20 strictly correlated electrons in a dome-shaped dot

In the continuous plane, 20 electrons have a density ρ ∝ (1 − r²/4) for r < 2. Pairs at distance d repel with w = 1/d. V is the least mean repulsion of any plan, a joint distribution of the 20 positions with density ρ.

Bounds on V are rounded outwards (lower ones down, upper ones up), and percentages come from the printed numbers unless stated otherwise.

A first bound uses only ∫r²ρ = 20·(4/3) = 80/3. As Σ_{i<j} d² = 20Σ|r_i|² − |Σr_i|², the mean d² of the 190 pairs is at most (2/19)·(80/3) ≈ 2.81, and since w is falling and convex in d², V is at least 190 times w at that d²: V ≥ 113.

Upper bounds. The mean number N(r) within r is 1, 2, … at r = 0.318, 0.453, 0.559, 0.650, 0.732, 0.808, 0.880, 0.950, 1.02, 1.08, 1.15, 1.21, 1.28, 1.35, 1.41, 1.49, 1.57, 1.65, 1.76. Cut ρ into 2000 thin annuli of equal weight, deal them into 100 equally likely configurations, optimize each one's angles and rotate it at random. Placing electrons at N(r) = t, 1 + t, 2 + t, … for 0 < t < 1 gives V ≤ 152.234, the zigzag t, 2 − t, 2 + t, 4 − t, 4 + t, … gives 152.066, and annealing the deal gives 151.951 (9 s).

Lower bounds. Suppose w ≥ g = u(r) + u(r′) + Σ_{l≤L} K_l(r, r′) cos lθ at all radii and mutual angles θ, where each kernel K_l is positive semidefinite. Summed over all pairs and self-pairs, its term is a sum of squared multipole moments, which average at least those of ρ (zero for l > 0). So V ≥ 19∫ρu + ½∬ρρK₀ − ½Σ∫ρK_l(r, r). A semidefinite program finds g in 20 radial splines, and interval arithmetic checks it everywhere, lowering it slightly where needed. Gaps to the best plan are relative to its repulsion:
L | unknowns | V ≥ | gap | time | g at r = r′ = 1.1
0 | 210 | 98.833 | 35% | 4 s | 0.455
1 | 420 | 128.488 | 15% | 7 s | 0.641 + 0.282 cos θ
2 | 630 | 140.713 | 7.4% | 7 s | 0.753 + 0.453 cos θ + 0.154 cos 2θ
3 | 840 | 146.488 | 3.6% | 7 s | 0.831 + 0.573 cos θ + 0.252 cos 2θ + 0.094 cos 3θ
4 | 1050 | 149.341 | 1.7% | 6 s | 0.887 + 0.660 cos θ + 0.326 cos 2θ + 0.155 cos 3θ + 0.056 cos 4θ
6 | 1470 | 151.429 | 0.34% | 9 s | 0.957 + 0.776 cos θ + 0.421 cos 2θ + 0.233 cos 3θ + 0.122 cos 4θ + 0.058 cos 5θ + 0.021 cos 6θ
8 | 1890 | 151.807 | 0.095% | 12 s | 0.988 + 0.829 cos θ + 0.467 cos 2θ + 0.273 cos 3θ + 0.156 cos 4θ + 0.084 cos 5θ + 0.041 cos 6θ + 0.017 cos 7θ + 0.005 cos 8θ
12 | 2730 | 151.827 | 0.082% | 21 s | 0.993 + 0.837 cos θ + 0.474 cos 2θ + 0.280 cos 3θ + 0.162 cos 4θ + 0.089 cos 5θ + 0.045 cos 6θ + 0.020 cos 7θ + 0.007 cos 8θ + 0.002 cos 9θ
Terms of g under 0.0005 in size are left out.

So 151.827 ≤ V ≤ 151.951. What follows is uncertified. In the best plan, multipole fluctuations account for 3% of the unrounded gap (l = 0), 3% (l = 1), 5% (l = 2), 3% (l = 3), 4% (l = 4), 3% (l = 5) and 2% (l = 6). The rest is any other l, w − g on the plan's pairs, and discretization.

The bound's derivative approximates the Kantorovich potential v = δV/δρ; a trap −v would balance the repulsion. The last three columns are averages over the best plan, for an electron at r and for the count within r:
r | N(r) | ρ | v − v(1.9) | r² × outward force | distance to nearest neighbour | count's variance
0.14 | 0.20 | 3.2 | 10.8 | 0.02 | 0.57 | 0.2
0.25 | 0.62 | 3.1 | 10.6 | 0.13 | 0.58 | 0.2
0.53 | 2.71 | 3.0 | 9.65 | 1.25 | 0.59 | 0.5
0.71 | 4.72 | 2.8 | 8.72 | 2.90 | 0.61 | 0.6
0.87 | 6.85 | 2.6 | 7.72 | 5.14 | 0.60 | 0.3
1 | 8.75 | 2.4 | 6.80 | 7.48 | 0.62 | 0.7
1.2 | 11.81 | 2.0 | 5.20 | 12.05 | 0.67 | 0.2
1.3 | 13.33 | 1.8 | 4.36 | 14.27 | 0.67 | 0.7
1.4 | 14.80 | 1.6 | 3.53 | 16.05 | 0.70 | 0.6
1.6 | 17.41 | 1.1 | 1.98 | 18.64 | 0.78 | 0.4
1.8 | 19.28 | 0.60 | 0.619 | 20.05 | 0.86 | 0.6
1.9 | 19.81 | 0.31 | 0 | 20.39 | 0.89 | 0.2

How closely the rounded series for g follow w at r = r′ = 1.1 (rounded and not yet lowered, they can slightly exceed it):
θ | w | L = 1 | L = 2 | L = 4 | L = 12
15° | 3.482 | 0.913 | 1.324 | 1.944 | 2.504
30° | 1.756 | 0.885 | 1.222 | 1.594 | 1.731
45° | 1.188 | 0.840 | 1.073 | 1.188 | 1.184
60° | 0.909 | 0.782 | 0.903 | 0.871 | 0.908
75° | 0.747 | 0.714 | 0.737 | 0.694 | 0.747
90° | 0.643 | 0.641 | 0.599 | 0.617 | 0.643
105° | 0.573 | 0.568 | 0.502 | 0.571 | 0.573
120° | 0.525 | 0.500 | 0.450 | 0.521 | 0.526
150° | 0.471 | 0.397 | 0.438 | 0.450 | 0.470
180° | 0.455 | 0.359 | 0.454 | 0.454 | 0.453

Each program's dual is a relaxed pair distribution. In any plan 20 + 2⟨Σ_{i<j} cos lθ⟩ is a mean square, but these distributions need to keep it nonnegative only for l ≤ L:
l | L = 1 | L = 2 | L = 4 | L = 12 | plan
1 | 0.1 | 0.2 | 0.1 | 0.1 | 0.1
2 | −352 | 0.4 | 1.0 | 0.5 | 0.4
3 | 76 | −338 | 0.6 | 3 | 3
4 | 376 | 90 | 4 | 2.0 | 2.0
5 | −70 | 51 | −289 | 0.8 | 0.7
6 | −309 | 338 | 108 | 18 | 23